Is there a gap in a qutrit chain with the moves 01 ↔ 10 and 02 ↔ 11 ↔ 20?

Each site of an infinite chain has the states |0⟩, |1⟩, |2⟩, and H = Σhᵢ, where hᵢ acts on 2 consecutive sites as P₁ + P₂ + P₃, with orthogonal projectors on
P₁: 2|01⟩ + |10⟩
P₂: 3|02⟩ − |11⟩ − |20⟩
P₃: the span of |12⟩, |21⟩, |22⟩
Bound Δ, the infimum of the positive spectrum over all finite defects and domain walls between zero-energy states.

All bounds are rounded outwards (lower ones down, upper ones up). The percentage width comes from the printed bounds, as does the percentage after “at least”, which is rounded down.

The moves conserve the count N(1) + 2N(2). Up to period 3, the repeating pattern on which no term acts is 0.

Upper bounds. H maps a finite defect in such patterns only to other shapes and positions of it, and any positive level among these is at least Δ (z is the Bloch phase per step, tried at ±1). A search of hundreds of defects for low levels gave this example:
- …000 1 000… only hops, in steps of 1. On it 5H = 5 + 2z + 2z⁻¹. At z = −1 this is 1/5.

On 3 sites, h₁+h₂ splits the strings on which it acts into connected classes:
001 010 100: [[4,2,0], [2,5,2], [0,2,1]]/5, eigenvalues 0, 3/5, 7/5
002 011 020 101 110 200: [[45,−15,−15,0,0,0], [−15,49,5,22,0,0], [−15,5,50,0,−15,−15], [0,22,0,55,22,0], [0,0,−15,22,16,5], [0,0,−15,0,5,5]]/55, characteristic polynomial x²(3025x⁴ − 12100x³ + 17166x² − 10132x + 2105), eigenvalues 0 (×2), 0.515, 0.700, 1.30, 1.49
012 021 102 111 120 201 210: [[99,0,22,0,0,0,0], [0,100,0,−15,0,−15,0], [22,0,56,−15,−15,0,0], [0,−15,−15,10,5,5,0], [0,0,−15,5,60,0,0], [0,−15,0,5,0,49,22], [0,0,0,0,0,22,66]]/55, characteristic polynomial (x − 2)(3025x⁶ − 18150x⁵ + 41885x⁴ − 46540x³ + 25165x² − 5650x + 229), eigenvalues 0.0511, 0.576, 0.729, 1.27, …
022 112 202 211 220: [[20,−3,−3,0,0], [−3,12,1,0,0], [−3,1,10,−3,−3], [0,0,−3,12,1], [0,0,−3,1,12]]/11, characteristic polynomial (x − 1)²(x − 2)(121x² − 242x + 101), eigenvalues (11 − 2√5)/11, 1 (×2), (11 + 2√5)/11, 2
121 (and 4 more with this spectrum): 2

A short certificate, checked exactly, is M = 0.15{h₁,h₂} + 0.49{h₂,h₃} + 0.36{h₃,h₄} + 0.6{h₁,h₃} + 0.4{h₂,h₄} + {h₁,h₄} + ΣᵢΣ_P aᵢ(P) Pᵢ ≥ 0, where h = ΣP:
projector | a₁, a₂, a₃, a₄ | 1 − Σa
P₁ | 0.05, 0.35, 0.4, 0.11 | 0.09
P₂ | 0.2, 0.29, 0.28, 0.14 | 0.09
P₃ | 0.05, 0.25, 0.42, 0.19 | 0.09
The anticommutators have total weight 1 at each distance up to 3, as in H², and farther terms commute and have products ≥ 0. So the translates of M add up to at most H² − 0.09H, and Δ ≥ 0.09.

Lower bounds. Let εₘ be the least nonzero level of m consecutive terms with open ends. Terms more than 1 apart commute, so their products are ≥ 0, and ‖h‖ ≤ 1. Squaring the block and adding its translates, as Knabe did, then gives Δ ≥ (mεₘ − 1)/(m − 1), which no length below makes positive. More flexibly, a semidefinite program makes Σᵢⱼhᵢhⱼ/(m − |i − j|) − γΣhᵢ/m + Y⊗1 − 1⊗Y ≥ 0 on the block, where Y acts on the excited states of m − 1 terms, within each class of strings that they connect. Over all translates Y cancels and only distant products are missing, so H² ≥ γH and Δ ≥ γ.
m | largest matrix | εₘ ≥ | in the class of | unknowns in Y | γ | seconds
2 | 7 | 0.0511 | 012 | 5 | fails (≈ −0.41) | 0.02
3 | 19 | 0.0419 | 0012 | 61 | 0.1901 | 0.05
4 | 51 | 0.0393 | 00012 | 540 | 0.199999 | 0.2
5 | 141 | 0.0386 | 000012 | – | not run | 0.04

What mattered at m = 4. Each version of that inequality is limited by a worst block state (uncertified), whose products at distance 0, 1, … add up to about the best γ, in units of its energy. With Y = 0 it has 42, 51, 6, 1% of its energy on successive terms, whereas Y forces equal shares.
version | % of its energy in the leading parts of h | products by distance | γ
Y = 0 | P₃: 45, P₂: 36, P₁: 19 | 1.000, −1.303, 0.039, 0.002 | none
no products beyond distance 1 | P₃: 46, P₂: 45, P₁: 9 | 1.0000, −0.9695 | 0.0304
full | P₁: 100 | 1.000, −0.800, ≈0, ≈0 | 0.199999

So 0.199999 ≤ Δ ≤ 1/5, a width of under 0.001% of the upper bound. The level ε₅ ≤ 0.0387, with 42, 50, 7, 1, <1% of its energy on successive terms, lies at least 80% below Δ: the ends put it inside the bulk gap.